Temple's bound by hand for the lowest Pᵉ level of charges −3, −1, +6 with masses 8, 1, 72

Particles 1, 2 and 3 have charges −3, −1, +6 and masses 8, 1, 72, and move in continuous space. With ħ = 1,
H = p₁²/16 + p₂²/2 + p₃²/144 − 18/r₁ − 6/r₂ + 3/r₁₂,
where r₁ and r₂ are measured from particle 3 and p₃ = −p₁ − p₂.
The Pᵉ sector has L = 1 and even parity. It has no s orbitals, so its continuum starts at E∞ = −291.6, the 2p energy of the pair (1, 3), whose reduced mass is 7.2. Enclose its lowest level E₁ with a single exponential, relative to the binding energy B = E∞ − E₁.

Bounds are rounded outwards (lower ones down, upper ones up). Gaps and the final percentages come from the printed numbers.

Removing the recoil. Particle 3's kinetic energy and a share of particle 1's attraction form a hydrogenic problem, with no s wave in this sector, so p₃²/144 − 1.8/r₁ ≥ −72 × 1.8²/8. That leaves an atom with a fixed centre:
H ≥ H′ = p₁²/16 + p₂²/2 − 16.2/r₁ − 6/r₂ + 3/r₁₂ − 29.16

The next level. Removing the positive term 3/r₁₂ lowers the first levels to −296.1 (2p2p), −293.6 (2p3p), −292.725 (2p4p) and −292.32 (2p5p). On 2p2p, 2p3p and 2p4p, r₁₂ has the matrix D ≈ [0.834403, −0.294649, −0.123239; −0.294649, 2.08381, −0.626728; −0.123239, −0.626728, 3.83360], and by Cauchy–Schwarz 1/r₁₂ is at least the operator that is D⁻¹ on them and 0 elsewhere (Bazley's projection). Adding 3D⁻¹ to their energies gives [−292.25595, 0.61074, 0.22342; 0.61074, −291.98885, 0.28303; 0.22342, 0.28303, −291.88899], with eigenvalues −292.7476, −292.1034 and −291.2828. 2p5p and the higher states stay put, so, rounding down, E₂ ≥ −292.32. With no level in between, (H − E₁)(H + 292.32) ≥ 0, which is Temple's E₁ ≥ ⟨H⟩ − σ²/(−292.32 − ⟨H⟩) for a state with ⟨H⟩ < −292.32 and variance σ².

An uncorrelated function. Take φ = A exp(−64.8r₁ − 1.2r₂), with wⱼ = xⱼ + iyⱼ, A = w₁z₂ − z₁w₂ and θᵢ the angle at particle i:
Hφ/φ = −292.33 − 107/(30r₂) + 3/r₁₂ − 1.08 cos θ₃.
Here ⟨1/r₂⟩ = 0.6, ⟨1/r₁₂⟩ ≈ 0.59979 and ⟨cos θ₃⟩ = 0, so ⟨H⟩ ≈ −292.33000 − 2.14000 + 1.79937 = −292.67063, which rounds up to −292.6706. Also ⟨1/r₁₂²⟩ ≈ 0.47951, ⟨1/r₂²⟩ = 0.48, ⟨1/(r₂r₁₂)⟩ ≈ 0.47953, ⟨cos² θ₃⟩ = 0.2 and ⟨cos θ₃/r₁₂⟩ ≈ 0.0036931. The covariances of 1/r₂, 1/r₁₂ and cos θ₃ are
[0.12000, 0.11966, 0; 0.11966, 0.11976, 0.0036931; 0, 0.0036931, 0.20000].
Weighted by the coefficients in Hφ/φ, the diagonal gives 1.527 + 1.078 + 0.233 and the cross terms −2.585, so σ² ≈ 0.253. Subtracting 0.253/0.3506 gives −293.393 ≤ E₁ ≤ −292.6706.

A correlated function. Take φ = A exp(−64.8r₁ − 1.4r₂ − 0.15r₁₂):
Hφ/φ ≈ −292.606267 − 569/(180r₂) + 3.3375/r₁₂ − 1.215 cos θ₁ − 0.21 cos θ₂ − 1.26 cos θ₃.
Here ⟨1/r₂⟩ ≈ 0.7749572, ⟨1/r₁₂⟩ ≈ 0.7746008, ⟨cos θ₁⟩ ≈ 0.02159262, ⟨cos θ₂⟩ ≈ 0.9994297 and ⟨cos θ₃⟩ ≈ 0.002313495, so ⟨H⟩ ≈ −292.606267 − 2.449726 + 2.585230 − 0.026235 − 0.209880 − 0.002915 = −292.709793, which rounds up to −292.70979. The covariances of 1/r₂, 1/r₁₂, cos θ₁, cos θ₂ and cos θ₃ are
[0.200143, 0.199268, 0.00615024, −4.31328e-4, −9.98445e-7; 0.199268, 0.199601, −9.29345e-6, −4.30154e-4, 0.00615024; 0.00615024, −9.29345e-6, 0.199942, −1.32764e-5, −0.199771; −4.31328e-4, −4.30154e-4, −1.32764e-5, 2.93424e-6, −1.33126e-5; −9.98445e-7, 0.00615024, −0.199771, −1.33126e-5, 0.200008].
Weighted by the coefficients in Hφ/φ, the diagonal gives 2.0000 + 2.2233 + 0.2952 + 0.0000001 + 0.3175 and the cross terms −4.8207, so σ² ≈ 0.0153. Subtracting 0.0153/0.38979 gives −292.7491 ≤ E₁ ≤ −292.70979.

For scale, a separate calculation with 111 Hylleraas terms gives −292.7120753 ≤ E₁ ≤ −292.7120726, whose upper end gives B ≈ 1.11. These are several choices of exp(−αr₁ − βr₂ + γr₁₂), some tuned on a coarse grid:
choice | α, β, γ | E₁ ≤ | σ² | E₁ ≥ | gap/B
hydrogenic | 64.8, 2.9589…, 0 | −291.6091 | 7.55 | none, as ⟨H⟩ > −292.32 | –
tuned for ⟨H⟩ at γ = 0 | 64.8, 1.4, 0 | −292.7073 | 0.2917 | −293.461 | 0.68
tuned for Temple at γ = 0 | 64.8, 1.2, 0 | −292.6706 | 0.253 | −293.393 | 0.65
tuned for ⟨H⟩ | 64.8, 1.4, −0.1 | −292.7118 | 0.03514 | −292.8015 | 0.081
tuned for Temple | 64.8, 1.4, −0.15 | −292.70979 | 0.0153 | −292.7491 | 0.035
exact cusps | 64.8, 2.9589…, 4/3 | −292.5480 | 36.2 | −452 | 140

One more term, ψ = (1 + t f) A exp(−64.8r₁ − 1.4r₂ − 0.15r₁₂), with t chosen for the lower bound:
f | t | E₁ ≤ | σ² | E₁ ≥ | gap/B
r₁₂ | 0.011 | −292.71046 | 0.013334 | −292.7447 | 0.031
r₂ | 0.058 | −292.7119 | 0.0121 | −292.7428 | 0.028
r₂² | 0.022 | −292.7117 | 0.01264 | −292.7440 | 0.029
(r₁₂ − r₂) | 0.0067 | −292.709798 | 0.014542 | −292.7472 | 0.034
The table leaves out f = r₁₂², r₁r₂ cos θ₃, (r₁ − r₂)², r₁r₂ and r₁, each of which removes under 3% of the lower bound's error. For f = r₂, in Lehmann's form, E₁ ≥ −292.32 + ‖(H + 292.32)ψ‖²/⟨ψ|H + 292.32|ψ⟩ ≈ −292.32 − (0.16722 + 0.47631t + 1.0626t²)/(0.38979 + 1.3246t + 0.81907t²), which at t = 0.058 is at least −292.7428.

Measured from −292.7120726, that function's upper bound is 0.016% of B higher and its lower bound 2.8% lower, against 310% without repulsion. Bazley's small matrix itself gives E₁ ≥ −292.748, which is 3.2% lower.